Lower bounds from smaller clusters, for charges (+3, −1, −3, +1) of masses (10, 10, 10, 1)

Four point charges move in continuous three-dimensional space, with H = Σ pᵢ²/2mᵢ + Σᵢ<ⱼ qᵢqⱼ/rᵢⱼ and ħ = 1. Particles 1 to 4 have charges +3, −1, −3, +1 and masses 10, 10, 10, 1. E is the bottom of the spectrum, at zero total momentum. Labels such as 12 name groups of particles. Bound E by splitting H.

Bounds are rounded outwards (lower ones down, upper ones up). Gaps, and percentages of them, come from the printed numbers.

If H is split into pieces, E is at least the sum of their ground energies. An attraction −g/r with kinetic energy νk²/2, where the momentum k is conjugate to the separation, has the ground energy −g²/(2ν). An isolated pair has ν = 1/mᵢ + 1/mⱼ:
attracting pairs | g | ν | energy alone
12 | 3 | 0.2 | −22.5
13 | 9 | 0.2 | −202.5
24 | 1 | 1.1 | −5/11
34 | 3 | 1.1 | −45/11

Drop the repulsions (14, 23) and divide each particle's kinetic energy equally among its attractions. Rounded down, the pairs get ν₁₂ = ν₁₃ = 0.1; ν₂₄ = ν₃₄ = 0.55, so E ≥ −½[9/0.1 + 81/0.1 + 1/0.55 + 9/0.55] ≥ −459.10. Better, particle 1 gives all to 13; 2 gives all to 12; 3 gives all to 13; 4 gives 0.25 to 24 and 0.75 to 34. Then ν₁₂ = 0.1; ν₁₃ = 0.2; ν₂₄ = 0.25; ν₃₄ = 0.75, and E ≥ −½[9/0.1 + 81/0.2 + 1/0.25 + 9/0.75] = −255.50.

At zero total momentum p₁ can be eliminated, and any combination Σcₙpₙ with cⱼ − cᵢ = 1 (and c₁ = 0) is conjugate to the separation of i and j. A semidefinite program picks
k₁₂ = p₂ + 0.075p₃ + 0.34p₄, ν₁₂ = 0.1607
k₁₃ = 0.442p₂ + p₃ + 0.495p₄, ν₁₃ = 0.1989
k₂₄ = −0.027p₂ + 0.973p₄, ν₂₄ = 0.264
k₃₄ = 0.011p₂ − 0.004p₃ + 0.996p₄, ν₃₄ = 0.787
To three decimals, Σνk² is 0.2p₂² + 0.2p₃² + 1.098p₄² + 0.2p₂·p₃ + 0.2p₂·p₄ + 0.199p₃·p₄, and twice the kinetic energy is 0.2p₂² + 0.2p₃² + 1.1p₄² + 0.2p₂·p₃ + 0.2p₂·p₄ + 0.2p₃·p₄. Unrounded, the latter minus the former is positive semidefinite. So E ≥ −½[9/0.1607 + 81/0.1989 + 1/0.264 + 9/0.787] ≥ −239.24.

A triple can also keep part of a repulsion. Each takes a positive part of the kinetic form, which fixes its three ν (rounded here, with their shares of the isolated values; the rest of each is spent in triples that lack that pair). Its energy is at least inf (hφ)/φ for its Hamiltonian h and any φ > 0 (Barta). Here log φ is a polynomial of 255 terms in compactified distances, and Bernstein expansions verify the infimum. With optimized shares:
123: potential −2.97/r₁₂ − 4.32/r₁₃ + 2.94/r₂₃, with ν₁₂ = 0.10625 (53%), ν₁₃ = 0.09600 (48%), ν₂₃ = 0.06102 (31%). Its pair 13 alone would have −97.20, and the triple is above −97.556.
124: potential −0.03/r₁₂ − 0.47/r₂₄ + 0.06/r₁₄, with ν₁₂ = 0.02597 (13%), ν₂₄ = 0.51697 (47%), ν₁₄ = 0.40181 (37%). Its pair 24 alone would have −0.214, and the triple is above −0.215.
134: potential −4.68/r₁₃ − 2.94/r₃₄ + 2.94/r₁₄, with ν₁₃ = 0.1040 (52%), ν₃₄ = 0.1015 (9.2%), ν₁₄ = 0.0562 (5.1%). Its pair 13 alone would have −105.3, and the triple is above −105.483.
234: potential −0.53/r₂₄ − 0.06/r₃₄ + 0.06/r₂₃, with ν₂₄ = 0.5830 (53%), ν₃₄ = 0.5357 (49%), ν₂₃ = 0.0110 (5.5%). Its pair 24 alone would have −0.241, and the triple is above −0.242.
So E ≥ −97.556 − 0.215 − 105.483 − 0.242 ≥ −203.50.

From above, the separately calculated fragments 13 + 24 give E ≤ −202.95, which 200 correlated Gaussians don't improve. Relative to that energy:
pieces | E ≥ | gap | seconds
pairs, equal shares | −459.10 | 126% | –
pairs, tuned shares | −255.50 | 26% | –
pairs, mixed momenta | −239.24 | 18% | 0.03
triples | −203.50 | 0.27% | 50
Thus −203.50 ≤ E ≤ −202.95, from the row for triples. Triples close 98% of the gap that pairs leave.

The rest is uncertified. The triples' own trial energies add up to −202.95, so all of their gap could come from bounding them, and not from the splitting. With the repulsions dropped, the best triples would give about −238. The last column is the loss, relative to |E|, of the best splitting without that triple and its copies.
triple | loss without it
123 | 14%
124 | under 0.5%
134 | 2.3%
234 | under 0.5%